The saturation field of the spin-(3/2, 1) XXZ comb with biquadratic exchange

Each cell n ∈ ℤ has spins aₙ and bₙ of lengths 3/2 and 1 (ħ = 1), and

H = H₀ − h Sᶻ_total, with H₀ = Σₙ [aˣₙaˣₙ₊₁ + aʸₙaʸₙ₊₁ + 2 (aᶻₙaᶻₙ₊₁ + aᶻₙbᶻₙ) + aˣₙbˣₙ + aʸₙbʸₙ − 0.2 (aₙ·aₙ₊₁)²].

Bracket h_sat, the least h at which the polarized state is a ground state.

Bounds and percentage ranges are rounded outwards (lower ends down, upper ends up), but values after ≈ are rounded to the nearest. Excesses come from the printed numbers.

The polarized state has ⟨H₀⟩ = 2 × 9/4 + 2 × 3/2 − 0.2 × 81/16 = 6.4875 per cell. A magnon (one spin lowered by a step) of momentum k costs an eigenvalue of h + T, where the Hermitian matrix T has

T_aa = −7.1 + 2.1 cos k, T_bb = −3, T_ab = 0.5√6.

With u = cos k, det(h + T) = h² + 2.1uh − 10.1h − 6.3u + 19.8. This is h² − 8h + 13.5 at k = 0 and h² − 12.2h + 26.1 at k = π. Over all k, the largest root in h occurs at k = π. Below it a magnon lowers the energy, so h_sat ≥ h₁ = (61 + √1111)/10 ≈ 9.43317.

N magnons that change H₀ by E prove h_sat ≥ −E/N. A site named twice is lowered twice. On Bloch sums of the magnon pairs a₁a₁, a₁a₂, a₁a₃ and a₁a₄ with momentum 0, H₀ changes by [[−16.6, 2.2√3, 0, 0], [2.2√3, −13.3, 2.1, 0], [0, 2.1, −14.2, 2.1], [0, 0, 2.1, −14.2]], with lowest level at most −19.4319, so h_sat ≥ 9.7159, above h₁. Each row below limits the span from the first magnon to the last, in sites ordered a₁, b₁, a₂, …, which cramps the larger N.

N | greatest span | states | momentum | mean span | h_sat ≥ | above h₁?
2 | 48 | 98 | 0 | 1.3 | 9.8703 | yes
3 | 24 | 649 | π | 5.2 | 9.7924 | yes
4 | 12 | 884 | 0 | 7.6 | 9.7494 | yes
5 | 8 | 856 | π | 6.2 | 9.4365 | yes
6 | 6 | 605 | 0 | 5.1 | 8.9576 | no

The two magnons favour a₁a₁ (53%), a₁a₂ (31%) and a₁a₃ (8.6%), with the rest spread over other configurations.

From above, H is the sum of the translates of

K = aˣ₁aˣ₂ + aʸ₁aʸ₂ + 2 (aᶻ₁aᶻ₂ + aᶻ₁bᶻ₁) + aˣ₁bˣ₁ + aʸ₁bʸ₁ − (1/5) (a₁·a₂)² − h[(1/2) (aᶻ₁ + aᶻ₂) + bᶻ₁],

whose polarized state lies below all its states with 1, 2, 3 and 4 magnons beyond h ≈ 10.348, 11.0721, 11.026 and 6.689 respectively (no larger number needs more than the highest of these), so h_sat ≤ 11.073. Longer runs of sites, and added terms that cancel between translates, give these upper bounds:

best cluster tried of each length | equal shares | best terms added | excess over 9.8703 | time
a₁b₁a₂ | 11.073 | 10.274 | 4.1% | 0.05 s
a₁…b₂ | 10.268 | 10.268 | 4.0% | 0.08 s
a₁…a₃ | 13.152 | 10.074 | 2.1% | 0.4 s
a₁…b₃ | 12.221 | 10.070 | 2.0% | 6 s

So 9.8703 ≤ h_sat ≤ 10.070, which exceeds h₁ by 4.6 to 6.8%. The lower bound comes from the row with N = 2 and greatest span 48, and the upper from the row a₁…b₃, by separate certificates that are not printed.

With coupling g on (aₙ·aₙ₊₁)², and 2, 3 and 4 magnons kept within spans of only 32, 16 and 10 sites, which can understate or hide their binding:

g | h₁ | reached at | from 2 to 4 magnons | best upper bound on a₁…a₃
−0.1 | (131 + √5641)/20 ≈ 10.3053 | k = π | not needed | 10.3054
−0.3 | (113 + √3409)/20 ≈ 8.5693 | k = π | 9.9417 (N = 3) | 10.2130
−0.4 | (52 + √634)/10 ≈ 7.7179 | k = π | 10.2535 (N = 3) | 10.5882
−0.6 | (43 + √319)/10 ≈ 6.0861 | k = π | 10.9617 (N = 3) | 11.3531
−0.8 | (8 + √10)/2 ≈ 5.5811 | k = 0 | 11.7019 (N = 3) | 12.1289